Temple and Schur bounds for Ni₄ as an open chain of 4

All 4 sites are Ni²⁺ (s = 1). H = Σ J Sᵢ·Sⱼ over 3 bonds (model values, cm⁻¹):
J = 12 on 3–4
J = 4 on 1–2, 2–3
Bound E(S), the lowest energy of total spin S, and find the ground state's spin.

Bounds are rounded outwards (lower ones down, upper ones up), and the squared elements w and the terms of Schur's sum are rounded up. Errors and differences come from the printed numbers.

With S(…) summing spins, H is H₀ = 12 S₃·S₄ + 4 S(1,3,4)·S₂ plus V = −4 S₂·S₄. If S(3,4) and S(1,3,4) have spins a and b, H₀ has Kambe's levels ε = 6 a(a+1) − 2 b(b+1) + 2 S(S+1) − 28. Also −4 S₂·S₄ ≥ −4×1×1 = −4.

By Weyl, a sector's nth level is at least its nth ε − 4; ρ is this bound for n = 2. Its first Kambe state has ⟨H⟩ = η ≥ E, where each bond of V adds J × projection factors × the dot product of the groups it joins. V's squared elements w to other states follow from 6j symbols, and only nonzero ones are listed. Temple gives E ≥ η − Σw/(ρ − η) if η < ρ. The Schur complement gives E ≥ L if L < ρ and Σ w/(ε − 4 − L) ≤ η − L.

S = 0, 3 multiplets: (a, b) = (0, 1) at ε = −32, (1, 1) at −20, (2, 1) at 4.
  η = −32 + 0 = −32, and ρ = −24.
  To (1, 1) at −20: w = 4²×4/3 < 21.34
  Temple: E ≥ −32 − 21.34/8 ≥ −34.67.
  Schur: L = −34.12 works, as 21.34/10.12 ≤ 2.109 ≤ 2.12.

S = 1, 6 multiplets: (a, b) = (0, 1) at ε = −28, (1, 2) at −24, (1, 1) at −16, (1, 0) at −12, …
  η = −28 + 0 = −28, and ρ = −28.
  To (1, 2) at −24: w = 4²×5/9 < 8.889
  To (1, 1) at −16: w = 4²×1/3 < 5.334
  To (1, 0) at −12: w = 4²×4/9 < 7.112
  Temple fails, as η ≥ ρ.
  Schur: L = −31.48 works, as 8.889/3.48 + 5.334/11.48 + 7.112/15.48 ≤ 2.555 + 0.465 + 0.46 = 3.48 ≤ 3.48.

Diagonalization certifies −33.3994 ≤ E(0) ≤ −33.3993. Errors from that upper end, relative to η − E ≈ −32 + 33.3993 = 1.3993, with Schur and Ritz keeping the lowest Kambe states exactly:
  Weyl: ≥ −36 (186%)
  Temple: ≥ −34.67 (91%)
  1 state: ≥ −34.12 (52%), ≤ −32 (100%)
  2 states: ≥ −33.4032 (0.28%), ≤ −33.386 (0.95%)
Second-order perturbation theory, −32 − 21.34/12 ≈ −33.78, is too low by 27% of η − E.

For other spins Weyl gives E(2) ≥ −24 from (0, 1), E(3) ≥ −8 from (1, 2), E(4) ≥ 20 from (2, 3). So S = 0 is lowest, by between −31.48 + 33.3993 = 1.9193 and −28 + 33.3994 = 5.3994 cm⁻¹.